The saturation field of the spin-½ Heisenberg bond-alternating chain with four-spin exchange

Each cell n ∈ ℤ has spins aₙ and bₙ of length ½ (ħ = 1), and

H = H₀ − h Sᶻ_total, with H₀ = Σₙ [aₙ·bₙ + 1.5 bₙ·aₙ₊₁ − (aₙ·bₙ)(aₙ₊₁·bₙ₊₁) − (bₙ·aₙ₊₁)(bₙ₊₁·aₙ₊₂)].

Bracket h_sat, the least h at which the polarized state is a ground state.

Bounds and percentage ranges are rounded outwards (lower ends down, upper ends up). Excesses come from the printed numbers.

The polarized state has ⟨H₀⟩ = 1/4 + 1.5 × 1/4 − 2 × 1/16 = 0.5 per cell. A magnon (one spin lowered by a step) of momentum k costs an eigenvalue of h + T, where the Hermitian matrix T has

T_aa = −0.75, T_bb = −0.75, T_ab = 0.25 + 0.5 e^(−ik).

With u = cos k, det(h + T) = h² − 1.5h − 0.25u + 0.25. This is h(h − 1.5) at k = 0 and (h − 1)(h − 0.5) at k = π. Over all k, the largest root in h occurs at k = 0. Below it a magnon lowers the energy, so h_sat ≥ h₁ = 1.5, where det(h + T) = −0.25(u − 1).

N magnons that change H₀ by E prove h_sat ≥ −E/N. On Bloch sums of the magnon pairs a₁b₁, a₁a₂, b₁b₂ and b₁a₃ with momentum 0, H₀ changes by [[−1.25, 0.75, 0.75, −0.25], [0.75, −2, −0.5, 0.75], [0.75, −0.5, −2, 0.75], [−0.25, 0.75, 0.75, −1.75]], with lowest level at most −3.6809, so h_sat ≥ 1.8404, above h₁. Each row below limits the span from the first magnon to the last, in sites ordered a₁, b₁, a₂, …, which cramps the larger N.

N | greatest span | states | momentum | mean span | h_sat ≥ | above h₁?
2 | 48 | 96 | 0 | 2.2 | 2.0046 | yes
3 | 24 | 552 | 0 | 4.6 | 2.1017 | yes
4 | 16 | 1120 | 0 | 7.0 | 2.1603 | yes
5 | 12 | 990 | 0 | 9.2 | 2.1935 | yes
6 | 12 | 1584 | 0 | 10.8 | 2.1782 | yes

The five magnons favour b₁b₂b₃a₅a₆ (3.5%), b₁b₂a₄a₅a₆ (3.5%) and b₁b₂b₃b₄a₆ (2.8%), with the rest spread over other configurations. A matrix-product state of bond dimension 16 has ⟨H₀⟩ ≤ −1.48469 and ⟨Sᶻ⟩ ≥ 0.15259 per cell, which gives h_sat ≥ (0.5 + 1.48469)/(1 − 0.15259) ≥ 2.3420.

From above, H is the sum of the translates of

K = (1/2) (a₁·b₁ + a₂·b₂) + (3/4) (b₁·a₂ + b₂·a₃) − (a₁·b₁)(a₂·b₂) − (b₁·a₂)(b₂·a₃) − h[(1/3) (aᶻ₁ + aᶻ₂ + aᶻ₃) + (1/2) (bᶻ₁ + bᶻ₂)],

whose polarized state lies below all its states with 1, 2, 3 and 4 magnons beyond h ≈ 1.711, 2.798, 2.119 and 0.436 respectively (no larger number needs more than the highest of these), so h_sat ≤ 2.798. Longer runs of sites, and added terms that cancel between translates, give these upper bounds:

best cluster tried of each length | equal shares | best terms added | excess over 2.3420 | time
a₁…a₃ | 2.798 | 2.549 | 8.8% | 0.08 s
b₁…a₄ | 2.929 | 2.435 | 4.0% | 0.07 s
a₁…a₄ | 2.627 | 2.430 | 3.8% | 0.2 s
b₁…a₅ | 2.682 | 2.393 | 2.2% | 0.3 s
a₁…a₅ | 2.577 | 2.388 | 2.0% | 3 s

So 2.3420 ≤ h_sat ≤ 2.388, which exceeds h₁ by 56.1 to 59.2%. The lower bound comes from the matrix-product state, and the upper from the row a₁…a₅, by separate certificates that are not printed.

With coupling g on (aₙ·bₙ)(aₙ₊₁·bₙ₊₁) + (bₙ·aₙ₊₁)(bₙ₊₁·aₙ₊₂), and 2, 3 and 4 magnons kept within spans of only 32, 16 and 10 sites, which can understate or hide their binding:

g | h₁ | reached at | from 2 to 4 magnons | best upper bound on b₁…a₅
−0.25 | 2.25 | k = 0 | no clear gain | 2.2558
−0.5 | 2 | k = 0 | 2.1385 (N = 4) | 2.2487
−1.5 | 1 | k = 0 | 2.2215 (N = 4) | 2.5977
−2 | 0.5 | every k | 2.2996 (N = 4) | 2.8195